The low levels of BeHeH₂⁷⁺ as an evenly spaced chain

Nuclei 1–4, of charges 4, 1, 1, 2, are fixed on the z axis at 0, 0.5, 1 and 1.5. An electron in ℝ³, at distances r₁, …, r₄ from them, has H = −½Δ − 4/r₁ − 1/r₂ − 1/r₃ − 2/r₄ in atomic units. Which levels lie below −3.92, and in what order?

Bounds are rounded outwards (lower ones down, upper ones up). Gaps come from the printed bounds.

The point group is C∞v, and no two sites are equivalent. Sectors with axial angular momentum 0, 1, 2 are σ, π, δ; π is 2-fold. The second level of σ is called 2σ. One s orbital on each of the 4 sites spans 4×σ, and the 12 p orbitals span 4×σ and 4×π.

The table gives the distances Rᵢⱼ and, from their unrounded values, the potential of the other charges Zⱼ and ⟨H⟩ (rounded up) in each nucleus's own 1s orbital.
site | to 1 | to 2 | to 3 | to 4 | Σ Zⱼ/Rᵢⱼ | 1s energy
1 | 0 | 0.5 | 1 | 1.5 | 4.33 | −12.2
2 | 0.5 | 0 | 0.5 | 1 | 12.0 | −6.44
3 | 1 | 0.5 | 0 | 0.5 | 10.0 | −6.10
4 | 1.5 | 1 | 0.5 | 0 | 5.67 | −7.04

By Birman–Schwinger, the levels below −(2.8)²/2 are as many as the eigenvalues above 2.8 of Σ ZᵢPᵢₙ/n, where Zᵢ is site i's charge and Pᵢₙ projects on its shell n of Sturmians (hydrogen orbitals with exponent 2.8) in the inner product of −½Δ + 3.92. Past shell N, replacing 1/n by 0 can only lower that count, and by 1/(N+1) only raise it. The larger count is finite once 8/(N+1) < 2.8, from N = 2 on. Interval arithmetic gives these numbers of levels in each sector, and of states in all:
N | σ | π | others | states | time
2 | 2–7 | 0–2 | 0 | 2–11 | 20 ms
3 | 2–4 | 1 | 0 | 4–6 | 40 ms
4 | 3–4 | 1 | 0 | 5–6 | 50 ms
6 | 4 | 1 | 0 | 6 | 60 ms
Once angular momentum 3 has no level, the centrifugal term empties all higher ones. So exactly 6 states, not counting spin, lie below −3.92.

Moving the exponent from 2.8 until a count changes encloses each level E.
level | N=4 (0.2 s) | N=8 (0.2 s) | N=20 (2.8 s) | functions | last gap/(−E)
1σ | [−13.1, −11.4] | [−12.56, −12.26] | [−12.460, −12.429] | 840 | 0.2%
2σ | [−8.25, −7.58] | [−8.070, −7.973] | [−8.0376, −8.0286] | 840 | 0.1%
3σ | [−5.56, −4.38] | [−5.20, −5.05] | [−5.147, −5.135] | 840 | 0.2%
4σ | [−4.66, −3.89] | [−4.42, −4.26] | [−4.361, −4.344] | 840 | 0.4%
1π | [−5.33, −5.04] | [−5.262, −5.239] | [−5.25670, −5.25593] | 760 | 0.01%
Of 4 pairs of levels in different sectors, these columns order 3, 4 and 4. N = 20 proves 1σ < 2σ < 1π < 3σ < 4σ.

The first excitation, to 2σ, costs between 4.39 and 4.44.

With all lengths times 2, N = 20 gives 1σ in [−10.24, −10.12], 2σ in [−5.462, −5.450], 1π in [−3.9736, −3.9693], 3σ in [−4.770, −4.746] and 4σ in [−3.519, −3.490]. So on the way 1π crosses 3σ.